Anisotropic chiral Rabi model with a cross-Kerr term: lowest level of a sector

A doublet (σz = ±1, σ₊ = σ₋† = |↑⟩⟨↓|) couples to untruncated oscillators a and b. In units of a's quantum,
H = a†a + 0.75b†b + 0.25a†a b†b + 1.5(aσ₊ + a†σ₋) + (b†σ₊ + bσ₋).
Enclose the lowest energy E among the states that H connects to |0,0,↓⟩ (no quanta in a, none in b).

Bounds, which may include a small safety margin, are rounded outwards (lower ones down, upper ones up). Gaps, misses and percentage errors come from the printed numbers.

aσ₊ annihilates |0,0,↓⟩, and b†σ₊ and a†σ₋ alternately generate |0,0,↓⟩, |0,1,↑⟩, |1,1,↓⟩, |1,2,↑⟩, |2,2,↓⟩, …. In this chain d(n) = ⟨n|H|n⟩ and β(n) = ⟨n−1|H|n⟩², counting sites from 0.
|j,j,↓⟩: d(2j) = j + 0.75j + 0.25j² = 0.25j² + 1.75j, β(2j) = 2.25j.
|j,j+1,↑⟩: d(2j+1) = j + 0.75(j+1) + 0.25j(j+1) = 0.25j² + 2j + 0.75, β(2j+1) = j+1.
Thus d = 0, 0.75, 2, 3, 4.5, 5.75, 7.5, 9, … and β = 0, 1, 2.25, 2, 4.5, 3, 6.75, 4, ….

For any weight q > 0, a link can lower the energy by at most qψ(n)² + (β/q)ψ(n−1)², by a completed square. So H ≥ diag R, with R(n) = d(n) − q(n) − β(n+1)/q(n+1) and q(0) = 0. The weights q(2j) = 2j and q(2j+1) = 0.8(j+1) give
R(2j) = 0.25j² + 1.75j − 2j − 1.25 = 0.25j² − 0.25j − 1.25,
R(2j+1) = 0.25j² + 2j + 0.75 − 0.8(j+1) − 1.125 = 0.25j² + 1.2j − 1.175.
So R = −1.25, −1.175, −1.25, 0.275, −0.75, … and E ≥ R(0) = −1.25.

Now keep sites 0 to 6 exact. For the tail, q(2j) = 2j and q(2j+1) = 1.6(j+1) give
R(2j) = 0.25j² + 1.75j − 2j − 0.625 = 0.25j² − 0.25j − 0.625,
R(2j+1) = 0.25j² + 2j + 0.75 − 1.6(j+1) − 1.125 = 0.25j² + 0.4j − 1.975.
Beyond site 6, R(n) ≥ R(7) = 1.475 ≥ x = −1.087, so there the pivots of H − x, eliminated inwards by p(n) = d(n) − x − β(n+1)/p(n+1), are at least q(n). From q(7) = 6.4, rounding down:
p(6): 8.587 − 4/6.4 → 7.962
p(5): 6.837 − 6.75/7.962 → 5.989
p(4): 5.587 − 3/5.989 → 5.086
p(3): 4.087 − 4.5/5.086 → 3.202
p(2): 3.087 − 2/3.202 → 2.462
p(1): 1.837 − 2.25/2.462 → 0.923
p(0): 1.087 − 1/0.923 → 0.003
All are positive, so E ≥ −1.087. The state ψ = (46, −50, 30, −13, 6, −2) has Σψ² = 5725 and Σdψ² = 1875 + 1800 + 507 + 162 + 23 = 4367, and the links subtract 2(2300√1 + 1500√2.25 + 390√2 + 78√4.5 + 12√3) ≥ 10575.5, so ⟨H⟩ ≤ (4367 − 10575.5)/5725 ≤ −1.084.

The coupling lowers the level by S = d(0) − E ≈ 1.09. Each row is a separate certificate, whose pivots keep more digits than the worked ones.
last site kept | lower (pivots) | upper (chain cut there) | gap/S | time
1 | −1.33 (tail) | −0.69 | 0.59 | 3 ms
2 | −1.33 (tail) | −0.99 | 0.31 | 3 ms
3 | −1.094 | −1.064 | 0.028 | 4 ms
5 | −1.08570 | −1.08523 | 4.3e-4 | 4 ms
6 | −1.085566 | −1.085537 | 2.7e-5 | 3 ms
8 | −1.085555800 | −1.085555713 | 8.0e-8 | 3 ms
(tail): set by the least R further out.

The bound −1.25 misses by 15% of S, of which 52% is ⟨R⟩ − R(0) and 48% the dropped squares. Uncertified, ⟨a†a⟩ ≈ 0.205, ⟨b†b⟩ ≈ 0.670 and ⟨σz⟩ ≈ −0.069.

Second-order perturbation theory about site 0 gives 0 − 1/0.75 ≈ −1.333, which is too low by 23% of S. Fourth order adds (1/0.75²)(1/0.75 − 2.25/2) ≈ 0.370, and the sum, −0.963, is too high by 11% of S.

With the couplings scaled by λ, new round weights, and the miss and S taken from each row's upper bound:
λ | bound from the least R | E | its miss/S
0.25 | −0.1000 | [−0.0820, −0.0819] | 22%
0.5 | −0.4000 | [−0.3123, −0.3122] | 28%
1.5 | −2.475 | [−2.133, −2.132] | 16%
2 | −4.000 | [−3.397, −3.396] | 18%
3 | −7.500 | [−6.514, −6.513] | 15%